Cluster expansion of a lattice gas on the pyrochlore lattice: how to share the energy among clusters

The infinite pyrochlore lattice has sites (0,0,0), (1,1,0), (1,0,1), (0,1,1), repeated with periods (2,2,0), (2,0,2) and (0,2,2), with metric R² = x² + y² + z². Each site has an occupation n = 0 or 1, and H = Σ V nᵢnⱼ + Σ W nᵢnⱼnₖ − Σ μ nᵢ, counting each pair once, with couplings labelled by symmetry class. W acts on every image of the equilateral triangle (0,0,0), (1,1,0), (1,0,1) (2 per site).

class | R² | example | pairs per site
1 | 2 | (0,0,0) to (1,1,0) | 3
2 | 6 | (0,0,0) to (2,−1,1) | 6
3′ | 8 | (0,0,0) to (2,2,0), a site at its midpoint | 3

Bound the ground-state energy per site, E₀, for (V₁, V₂, V₃′, W, μ) = (6, 1, 3, −2, 20), (10, 1, 1, −1, 22) and (10, 1, 1, 5, 31).

With spatial averages θ = ⟨n⟩, P = ⟨nᵢnⱼ⟩ and T = ⟨nᵢnⱼnₖ⟩, the energy per site is E = 3V₁P₁ + 6V₂P₂ + 3V₃′P₃′ + 2WT − μθ. If a cluster's energy ε averages to E over its symmetry images, then E₀ ≥ min ε. Equal shares divide each coefficient by the number of such terms in the cluster. Optimized shares, from a linear program, move weight between terms that are congruent under the lattice's symmetries. Consistent marginals also allow differences of congruent products that are not in H, which average to zero too. Every bound is checked exactly on all states. The clusters need not be nested, and a site's letter also stands for its value.

sites | cluster | terms in θ, P₁, P₂, P₃′, T | states up to symmetry
7 | a (2,1,−1), b (1,2,−1), c (0,0,0), d (1,1,0), e (2,2,0), f (1,0,1), g (0,1,1) | 7, 12, 6, 3, 8 | 26
8 | a (2,1,−1), b (0,0,0), c (1,1,0), d (2,2,0), e (2,−1,1), f (1,0,1), g (0,1,1), k (2,0,2) | 8, 12, 8, 4, 6 | 84
10 | a (2,1,−1), b (1,2,−1), c (0,0,0), d (1,1,0), e (2,2,0), f (2,−1,1), g (1,0,1), k (0,1,1), l (1,−1,2), m (2,0,2) | 10, 18, 12, 6, 12 | 312
13 | a (0,−2,−2), b (−2,0,−2), c (0,−1,−1), d (−1,0,−1), e (−2,−2,0), f (−1,−1,0), g (0,0,0), k (1,1,0), l (2,2,0), m (1,0,1), o (0,1,1), p (2,0,2), r (0,2,2) | 13, 18, 18, 9, 8 | 860

The 7-site cluster can be checked by hand. The table below lists its states up to symmetry, with their sums of the terms in θ, P₁, P₂, P₃′, T, and their energies.
For (6, 1, 3, −2, 20), equal shares for (θ, P₁, P₂, P₃′, T) are (−20/7, 3/2, 1, 3, −1/2), which gives ε₁ ≥ −71/14. Adding (4/35)(a + b + c + e + f + g) − (24/35)d − (1/10)(ab + ae + be + cf + cg + fg) + (1/10)(ad + bd + cd + de + df + dg) + (1/10)(abd + ade + bde + cdf + cdg + dfg) − (3/10)(abe + cfg), which averages to 0, gives ε₁′ ≥ −169/35.
For (10, 1, 1, −1, 22), equal shares are (−22/7, 5/2, 1, 1, −1/4), which gives ε₂ ≥ −37/7. Adding (15/56)(a + b + c + e + f + g) − (45/28)d − (3/8)(ab + ae + be + cf + cg + fg) + (3/8)(ad + bd + cd + de + df + dg), which averages to 0, gives ε₂′ ≥ −19/4.
For (10, 1, 1, 5, 31), equal shares are (−31/7, 5/2, 1, 1, 5/4), which gives ε₃ ≥ −123/14. Adding (3/7)(a + b + c + e + f + g) − (18/7)d − (1/2)(ab + ae + be + cf + cg + fg) + (1/2)(ad + bd + cd + de + df + dg), which averages to 0, gives ε₃′ ≥ −8.

abcdefg | sums of its terms | 14ε₁ | 35ε₁′ | 28ε₂ | 8ε₂′ | 28ε₃ | 4ε₃′
0000000 | 0, 0, 0, 0, 0 | 0 | 0 | 0 | 0 | 0 | 0
0000001 | 1, 0, 0, 0, 0 | −40 | −96 | −88 | −23 | −124 | −16
0000011 | 2, 1, 0, 0, 0 | −59 | −143 | −106 | −29 | −178 | −24
0000101 | 2, 0, 1, 0, 0 | −66 | −157 | −148 | −38 | −220 | −28
0000111 | 3, 1, 2, 0, 0 | −71 | −169 | −138 | −36 | −246 | −32
0001000 | 1, 0, 0, 0, 0 | −40 | −124 | −88 | −38 | −124 | −28
0001001 | 2, 1, 0, 0, 0 | −59 | −164 | −106 | −38 | −178 | −32
0001011 | 3, 3, 0, 0, 1 | −64 | −169 | −61 | −23 | −127 | −23
0001101 | 3, 2, 1, 0, 0 | −64 | −169 | −96 | −30 | −204 | −32
0001111 | 4, 4, 2, 0, 1 | −55 | −139 | −23 | −7 | −125 | −19
0010011 | 3, 3, 0, 0, 1 | −64 | −169 | −61 | −20 | −127 | −19
0010100 | 2, 0, 0, 1, 0 | −38 | −87 | −148 | −38 | −220 | −28
0010101 | 3, 1, 1, 1, 0 | −43 | −99 | −138 | −36 | −246 | −32
0010111 | 4, 3, 2, 1, 1 | −34 | −90 | −65 | −19 | −167 | −23
0011011 | 4, 6, 0, 0, 4 | −62 | −167 | 40 | 5 | 64 | 4
0011100 | 3, 2, 0, 1, 0 | −36 | −99 | −96 | −30 | −204 | −32
0011101 | 4, 4, 1, 1, 1 | −27 | −69 | −23 | −7 | −125 | −19
0011111 | 5, 7, 2, 1, 4 | −11 | −32 | 106 | 29 | 94 | 12
0100111 | 4, 2, 3, 1, 0 | −34 | −76 | −100 | −26 | −244 | −32
0101111 | 5, 6, 3, 1, 2 | −4 | −4 | 78 | 24 | −18 | −2
0110110 | 4, 2, 2, 2, 0 | −6 | −6 | −100 | −26 | −244 | −32
0110111 | 5, 4, 4, 2, 1 | 17 | 38 | 1 | −1 | −137 | −19
0111110 | 5, 6, 2, 2, 2 | 24 | 66 | 78 | 24 | −18 | −2
0111111 | 6, 9, 4, 2, 5 | 54 | 138 | 235 | 68 | 229 | 33
1110111 | 6, 6, 6, 3, 2 | 82 | 187 | 130 | 32 | −2 | −2
1111111 | 7, 12, 6, 3, 8 | 126 | 315 | 420 | 120 | 504 | 72

For (6, 1, 3, −2, 20), take particles only at (0,0,0), (1,1,0), (−2,2,0), (1,0,1), (0,1,1), (3,2,1), (2,3,1), (0,−2,2), (−2,0,2), (0,−1,3), (−1,0,3), (2,1,3), (1,2,3), (1,1,4), with periods (4,4,0), (4,0,4), (0,4,4) (32-site cell, space group R-3m). Its moments (θ, P₁, P₂, P₃′, T) are (7/16, 3/16, 3/16, 0, 1/8), so E₀ ≤ −19/4. The table gives a lowest state of each cluster under equal shares, and its lower bounds. Gaps, in brackets, are relative to the ordering energy (a uniformly random configuration’s energy minus this one’s), −9/4 + 19/4 = 5/2. An entry “same” repeats the bound to its left.

sites | lowest state | equal | optimized | marginals
7 | 0000111 | −71/14 (13%) | −169/35 (3.1%) | same
8 | 10011001 | −7 (90%) | −44/9 (5.6%) | −97/20 (4.0%)
10 | 1100110011 | −20/3 (77%) | −169/35 (3.1%) | same
13 | 1100100010011 | −120/13 (179%) | −169/35 (3.1%) | same

So −169/35 ≤ E₀ ≤ −19/4. On 7 sites equal shares pick 0000111, which, averaged over the cluster's symmetries, gives ⟨d⟩ = 0 but ⟨a⟩ = 1/2, although these are congruent.

For (10, 1, 1, −1, 22), take particles only where x − y + z ≡ 2 mod 4 (4-site cell, space group R-3m). Its moments are (1/4, 0, 0, 1/4, 0), so E₀ ≤ −19/4. Gaps, in brackets, are relative to the ordering energy, −3/2 + 19/4 = 13/4.

sites | lowest state | equal | optimized | marginals
7 | 0000101 | −37/7 (16%) | −19/4 | same
8 | 00010011 | −27/4 (62%) | −29/6 (2.6%) | −19/4
10 | 0100100111 | −17/3 (28%) | −19/4 | same
13 | 1100100010011 | −132/13 (166%) | −19/4 | same

So E₀ = −19/4.

For (10, 1, 1, 5, 31), take particles only where x ≡ 0 mod 2 (4-site cell, space group Imma). Its moments are (1/2, 1/6, 1/6, 1/2, 0), so E₀ ≤ −8. Gaps, in brackets, are relative to the ordering energy, −9/2 + 8 = 7/2.

sites | lowest state | equal | optimized | marginals
7 | 0000111 | −123/14 (22%) | −8 | same
8 | 10011011 | −91/8 (96%) | −359/44 (4.5%) | −161/20 (1.4%)
10 | 0100100111 | −61/6 (62%) | −8 | same
13 | 1100101010011 | −191/13 (191%) | −8 | same

So E₀ = −8.

The linear programs for the two largest clusters took 0.1 s on 10 sites and 0.3 s on 13 sites.